Three proposed lower bounds for masses 3/2, 1 and 1 and charges −1, −1/2 and 3

In the 3D continuum (ħ = 1), three particles with masses 3/2, 1 and 1 and charges −1, −1/2 and 3 have
H = p₁²/3 + p₂²/2 + p₃²/2 + 1/(2r₁₂) − 3/r₁₃ − 3/(2r₂₃).
E is the bottom of the spectrum at zero total momentum, with no exchange symmetry imposed.
Test these claims.
(a) p₃² = (p₁ + p₂)² ≤ 2p₁² + 2p₂² decouples the particles, with masses 3/8 and 1/3. Dropping the repulsion, E ≥ −(3/8)·3²/2 − (1/3)·(3/2)²/2.
(b) With reduced masses 0.6 and 1/2, the cross term p₁·p₂ vanishes for s orbitals and the repulsion is positive, so E ≥ −2.7 − 9/16.
(c) With reduced masses the bare state is exp(−1.8r₁₃ − 3r₂₃/4), where ⟨r₁₂⟩ ≤ 2.205. Bazley's projection gives E ≥ −3.2625 + min((1/2)/2.205, 27/64).

Final and intermediate bounds are rounded outwards (lower ones down, upper ones up) unless marked otherwise, with their coefficients rounded in the safe direction and the masses around a fixed centre up. The gap comes from the printed bounds.

1. A trial state. Any state's mean energy bounds E from above. Put r₁₂ = x + y, r₁₃ = x + z, r₂₃ = y + z, with volume r₁₂r₁₃r₂₃ dx dy dz. For the weight exp(−αx − βy − γz), let Π = αβγ. In units of 1/Π³, the overlap (the integral of 1) is 2(α + β + γ)(αβ + αγ + βγ) − 4Π, and the integral of 1/r₁₂ is 2α²β² + (α + β + γ)Π. By parts, ψ = e^(−F) has ⟨p²⟩ = ⟨∇²F⟩/2. Take ψ = exp(−r₁₂ − 13r₁₃/2 − 3r₂₃/2).
ψ² has (α, β, γ) = (15, 5, 16), Π = 1200 and overlap 2·36·395 − 4·1200 = 23640. 1/r₁₂ gives 2·75² + 43200 = 54450, 1/r₁₃ gives 2·240² + 43200 = 158400 and 1/r₂₃ gives 2·80² + 43200 = 56000.
Then p₁² gives 54450 + (13/2)·158400 = 1084050, p₂² gives 54450 + (3/2)·56000 = 138450 and p₃² gives (13/2)·158400 + (3/2)·56000 = 1113600. The kinetic energy is (1/3)·1084050 + (1/2)·138450 + (1/2)·1113600 = 987375 and the net attraction is −(1/2)·54450 + 3·158400 + (3/2)·56000 = 531975.
Multiplying the exponents by λ gives ⟨H⟩ ≤ 41.7672λ² − 22.5031λ. At λ ≈ 0.2694, E ≤ −22.5031²/(4·41.7672) ≤ −3.0310.

2. A bound that holds. Since p₃² = (p₁ + p₂)² = 0.28p₁² − 7p₂²/18 + (25/18)(0.72p₁ + p₂)², the kinetic energy is at least that of masses 1.06 and 1.64 around a fixed centre. Without 1/(2r₁₂) the ground state is exp(−3.18r₁₃ − 2.46r₂₃), at −4.77 − 1.845 = −6.615, and the next level is 1.38375 higher. The bare ground state has ⟨r₁₂⟩ = 3/6.36 + 3/4.92 − (3·3.18² + 7·3.18·2.46 + 3·2.46²)/(2·5.64³) ≤ 0.7937, so by Cauchy–Schwarz 1/(2r₁₂) is at least (1/2)/0.7937 times its projector. That lifts this one state and leaves the next level where it is.
E ≥ −6.615 + min((1/2)/0.7937, 1.38375) ≥ −5.9851.

3. The claims.
(a) comes to −2.0625, and is false: the trial state lies at least 0.9685 below it. That raises the kinetic energy, where a lower bound has to lower it.
(b) comes to −3.2625, which the bounds here don't decide. The argument fails. The term p₁·p₂ takes both signs, and a correlated state can make it negative.
(c) comes to about −3.0357, which the bounds here don't decide, though a numerical estimate of E, −3.0467 (uncertified), is below it. The argument fails. That state isn't an eigenfunction without repulsion. The term p₁·p₂ takes both signs, and a correlated state can make it negative.

Result: −5.9851 ≤ E ≤ −3.0310. The gap is 97.5% of the trial state's total binding, 3.0310.